A moment bootstrap for the site-dependent Hubbard model on the chain at n = 1

Spin-½ electrons move on an infinite one-dimensional lattice with sites A and B in each cell. Each cell's bonds, with the far end's cell offset in brackets, are A–B, B–A(1). Each site has two bonds.

  H = −Σ_bonds t T_ij + Σ_sites (U/2) q_i²,

with T_ij = Σ_σ (c†_iσ c_jσ + h.c.) and q_i = n_i − 1. Here t = 1; U = 4 on A; U = −4 on B. There is n = 1 electron per site, and e is the ground-state energy per site. Which families of operators raise the lower bound on e most?

Bounds on e are rounded outwards (lower ones down, upper ones up), and a tiny safety margin can shift even round values. Gaps and percentages come from the rounded bounds.

For any operators O_a, the matrix ⟨O_a† O_b⟩ is positive semidefinite. The expectation values (moments) of a ground state averaged over the symmetries of H, particle–hole included, obey this. So the least energy of all symmetric moments that do, and that have the given density, is a lower bound, which a sum of squares certifies. Sites are named by position, so B1 is site B of cell 1. The equations of motion
  [c↑(A1), H] = −[c↑(B0) + c↑(B1)] + 4(n↓(A1) − ½) c↑(A1),
  [c↑(B0), H] = −[c↑(A0) + c↑(A1)] − 4(n↓(B0) − ½) c↑(B0)
suggest which O to try.

Positive density matrices on single bonds, kept throughout, give e ≥ −2.0001. At that optimum the amplitudes g = ⟨c†_i↑ c_j↑⟩ around site A have Σg² = 2 × 0.500² ≈ 0.500, above Pauli's limit ⟨n↑⟩(1 − ⟨n↑⟩) = 0.500 × 0.500 ≈ 0.250. Operators are taken from windows: those of radius 0 to 9, counted in bonds, around the sites A0 B0 A1 B1 A2 hold 5, 7, 9, 11, …, 21 and 23 sites. Taking as O every c_i and c†_i in the largest window gives −1.6944. That optimum has Σg² = 2 × 0.319² ≈ 0.204. The site is empty, spin up, spin down or doubly occupied with probabilities 0.1456, 0.3544, 0.3544 and 0.1456, for which Cauchy–Schwarz allows 0.3544(√0.1456 + √0.1456)² ≈ 0.206. Adding b_iσ = (2n_i,−σ − 1)c_iσ gives −1.5976. With windows of radius 0, 1, 2, 3, 5, 8 and 9 this bound is −1.6110, −1.6008, −1.5991, −1.5987, −1.5979, −1.5977 and −1.5976.

Upper bounds come from trial states. Uncorrelated sites, filled at random so as to minimize just the on-site terms, have energy −1. A BCS state (on-site pair amplitudes up to 0.23, local spins up to 0.23, a net spin of 0.09 per site) gives e ≤ −1.2930. Matrix-product states of bond dimension 16, 40 and 100 give e ≤ −1.4394, −1.4444 and −1.4452. A gap is the distance from a lower bound to −1.4452, relative to the energy −1 + 1.4452 = 0.4452 gained over the uncorrelated sites.

Each round now tries every remaining family and keeps the best. One-site operators fill the window of radius 7, and the others that of radius 6, which has 16 bonds. Here a pair i, j is a bond; a triple i, j, k is any three connected sites; l is two bonds from i; S is the spin. Adjoints and all spin components are included. The 4-site ρ is the density matrix of the sites A0 B0 A1 B1. A ground state also has ⟨[H, O]⟩ = 0, which is tried for number-conserving O of low degree whose equation needs no new moments. Trials above a size limit were skipped. Each entry is the rise of the rounded lower bound, in percent of the distance 0.1524 from −1.5976 to the upper bound, and 0 stands for anything under 0.05.
family | new moments at first | round 1 | round 2 | round 3 | round 4 | round 5
{n_i, n_i², S_i, c†_i c_j} | 192 | 32.3 | 0.8 | 0 | 0.1 | not tried
{c_i c_i, c_i c_j} | 69 | 8.2 | 0.5 | 0 | 0 | not tried
q_i c_j | 101 | 15.9 | 2.4 | 0.5 | 1.4 | not tried
S_i c_j | 128 | 51.4 | 5.3 | kept | kept | kept
c†_i c_j c_j | 101 | 14.4 | 4.0 | 1.6 | 2.8 | kept
S_i S_j | 64 | 0 | 0 | 0 | 0 | not tried
S_i b_j | 128 | 13.7 | 2.8 | 1.2 | not tried | not tried
c†_i c_j c_k | 499 | 7.1 | 2.4 | 2.2 | kept | kept
c_i c_l | 44 | 0 | 0 | 0 | 0 | not tried
4-site ρ | 432 | 74.9 | kept | kept | kept | kept
⟨[H, O]⟩ = 0 | 0 | no equations | 0.9 | 0.5 | 0.3 | 0.2
Once c†_i c_j c_k is in, the gain from q_i c_j grows from 0.5% to 1.4%. Most of what S_i c_j offered in round 1 is also supplied by 4-site ρ. Most of what {n_i, n_i², S_i, c†_i c_j} offered in round 1 is also supplied by 4-site ρ.

In the ladder each row adds to those above it. The last columns are some uncertified means at one optimum. Sums and limits use their unrounded values.
added | moments | largest matrix | seconds for this solve alone | lower bound | gap | q_i² on A | q_i² on B | T_ij | S_i·S_j | Σg² | its Cauchy–Schwarz limit
bonds only | 8 | 4 | <0.1 | −2.0001 | 125% | 0.500 | 0.500 | 2.000 | −0.375 | 0.500 | 0.250
c_i | 18 | 23 | <0.1 | −1.6944 | 56% | 0.291 | 0.709 | 1.277 | −0.194 | 0.204 | 0.206
b_i | 49 | 46 | <0.1 | −1.5976 | 34% | 0.255 | 0.745 | 1.108 | −0.117 | 0.153 | 0.190
4-site ρ | 481 | 46 | 0.3 | −1.4835 | 8.6% | 0.301 | 0.699 | 1.085 | −0.117 | 0.147 | 0.210
S_i c_j | 593 | 78 | 0.4 | −1.4754 | 6.8% | 0.313 | 0.690 | 1.098 | −0.120 | 0.151 | 0.215
c†_i c_j c_k | 1286 | 168 | 3 | −1.4721 | 6.0% | 0.310 | 0.689 | 1.093 | −0.121 | 0.149 | 0.214
c†_i c_j c_j | 1573 | 200 | 5 | −1.4679 | 5.1% | 0.310 | 0.691 | 1.087 | −0.121 | 0.148 | 0.214
⟨[H, O]⟩ = 0 | 1573 | 200 | 5 | −1.4676 | 5.0% | 0.314 | 0.686 | 1.096 | −0.123 | 0.150 | 0.215
A spin with two neighbours has Σ_j S_i·S_j ≥ −1. In the row 'bonds only', site A holds a spin with probability 0.500, which allows −0.500, yet the sum is −0.750. The later rows respect this to 0.01 at that site.

From the bound −1.4676 after round 5, leaving out 4-site ρ costs 0.0198; c_i costs 0.0164; b_i costs 0.0071; S_i c_j costs 0.0055; c†_i c_j c_k costs 0.0049; c†_i c_j c_j costs 0.0040; ⟨[H, O]⟩ = 0 costs 0.0003.

The gap 0.0224 of the best bound splits among the terms of H by the difference of their uncertified means:
term | coefficient per site | mean in the bound | in the best trial state | part of the gap
q_i² on A | 1 | 0.3141 | 0.3139 | −0.0002
q_i² on B | −1 | 0.6856 | 0.6862 | −0.001
T_ij | −1 | 1.0961 | 1.0729 | 0.023

Result: −1.4676 ≤ e ≤ −1.4452, a gap of 5.0%. The best mean-field energy found, −1.2930, is too high by 0.1522 to 0.1746.